10 + 6 unequal charges on the sphere S² with the inverse-cube repulsion 1/r³

16 classical particles lie on the unit sphere in ℝ³: 10 of kind A with charge q = 1 and 6 of kind B with charge q = 2. A pair at chord distance r has the energy qq′ times 1/r³. Enclose the lowest total energy E₀.

Bounds are rounded outwards (lower ones down, upper ones up). Unless stated otherwise, gaps come from the printed bounds.

With t = x·y = 1 − r²/2, two unit charges have f(t) = 1/(2 − 2t)^(3/2). The zonal polynomials of S² are P₁ = t, P₂ = (3t² − 1)/2, P₃ = (5t³ − 3t)/2, P₄ = (35t⁴ − 30t² + 3)/8, … By the addition theorem, Σ_ij z_i z_j P_k(t_ij) ≥ 0 for any weights z.

First take z = q. Then any h = Σ c_k P_k ≤ f with c₁, c₂, … ≥ 0 gives E₀ ≥ [484c₀ − 34h(1)]/2, as Σq = 22 and Σq² = 34. That is the Delsarte–Yudin problem for M = 242/17 ≈ 14.235 equal particles. If their low multipoles vanished, a particle's partners would have Σ t^j = M⟨t^j⟩ − 1, with the uniform average ⟨t^j⟩, that is −1, 3.7451, −1, 1.8471, −1, 1.0336, … The best h of degree m touches f at the nodes t of their Gauss or Radau rule, with weights w, and proves 17 Σ w f. The table uses the unrounded t and w.
m | t (w) | f(t) | lower bound
1 | −0.076 (13.24) | 0.3170 | 71.3
2 | −1 (3.24), 0.224 (9.99) | 0.1250, 0.5176 | 94.8
3 | −0.625 (6.34), 0.429 (6.9) | 0.1707, 0.8201 | 114.5
4 | −1 (1.33), −0.396 (6.31), 0.505 (5.6) | 0.1250, 0.2143, 1.015 | 122.38
5 | −0.851 (2.72), −0.254 (5.45), 0.531 (5.07) | 0.1404, 0.2519, 1.101 | 124.72

A single h touches f at the same t for all pairs, whatever their charges. Instead give pairs of the kinds a and b their own h_ab = c_ab + Σ G_k[a, b] P_k ≤ f. If the matrices G_k are positive semidefinite, each multipole term T_k = ½ Σ_ij q_i q_j G_k[a_i, a_j] P_k(t_ij) is nonnegative, and E is a constant plus Σ_pairs qq′(f − h_ab) + Σ T_k. A certificate of degree 4, checked in interval arithmetic, is
h_AA = 0.8728 + 1.671 P₁ + 1.525 P₂ + 1.022 P₃ + 0.42 P₄
h_AB = 0.8099 + 1.416 P₁ + 1.183 P₂ + 0.69 P₃ + 0.238 P₄
h_BB = 0.7399 + 1.2 P₁ + 0.918 P₂ + 0.468 P₃ + 0.135 P₄
The G_k pass an exact positivity test, with determinants 0.00014, 0.00046, 0.0022, 5.6×10⁻⁵. The constant is qq′c_ab for each pair, less ½q² Σ_k G_k[a, a] for each particle:
E₀ ≥ 45 × 0.8728 + 120 × 0.8099 + 60 × 0.7399 − 5 × 4.638 − 12 × 2.721 = 125.016.

Semidefinite programs give the best certificates. The middle columns are the dual optimum's nearest shell with at least 0.05 partners, as t (partners), and are uncertified.
degree | A around A | A around B | B around B | lower bound | seconds
1 | −0.025 (9) | −0.072 (10) | −0.12 (5) | 71.4 | 0.07
2 | 0.293 (6.19) | 0.23 (8.13) | 0.16 (3.45) | 95.3 | 0.1
4 | 0.607 (3.54) | 0.514 (4.27) | 0.402 (2.25) | 125.13 | 0.2
5 | 0.657 (2.57) | 0.549 (4.2) | 0.411 (1.82) | 129.078 | 0.2
6 | 0.654 (2.12) | 0.555 (4.71) | 0.418 (1.24) | 129.348 | 0.3
10 | 0.652 (2.11) | 0.557 (4.67) | 0.437 (1.13) | 129.518 | 0.5
18 | 0.652 (2.11) | 0.557 (4.66) | 0.437 (1.14) | 129.518 | 0.9

The best of 800 numerical descents (point group C1) has its nearest pairs in these ranges (up to four in a row).
pairs | t (partners) | energy of all such pairs
A around A | 0.67 to 0.61 (2.4), −0.002 to −0.08 (2.6), −0.14 to −0.22 (0.8), −0.36 to −0.44 (1.4) | 29.3054
A around B | 0.61 to 0.51 (4.17), 0.38 (0.17), −0.1 to −0.25 (2.5), −0.33 (0.17) | 75.8094
B around B | 0.48 to 0.46 (1.33), −0.12 (0.33), −0.18 to −0.3 (2), −0.38 (0.33) | 24.9119
So 129.518 ≤ E₀ ≤ 130.027. Relative to the upper bound, the gap is 4.1% with a single h of degree 5, and with matrices 45% at degree 1, 27% at 2, 3.8% at 4, 0.73% at 5, 0.52% at 6, 0.39% at 10 and 0.39% at 18.

From unrounded values, the last gap comes from f − h on AB pairs (34%), T₇ (9%), f − h on AA pairs (9%), T₆ (8%) and other terms, each no larger (40% in all). In the degree-18 certificate, the top eigenvectors of G₁, G₂, …, times the charges, weight a B 1.63, 1.47, 1.28, 1.05, 0.72, 0.01 times as much as an A, against the charge ratio 2.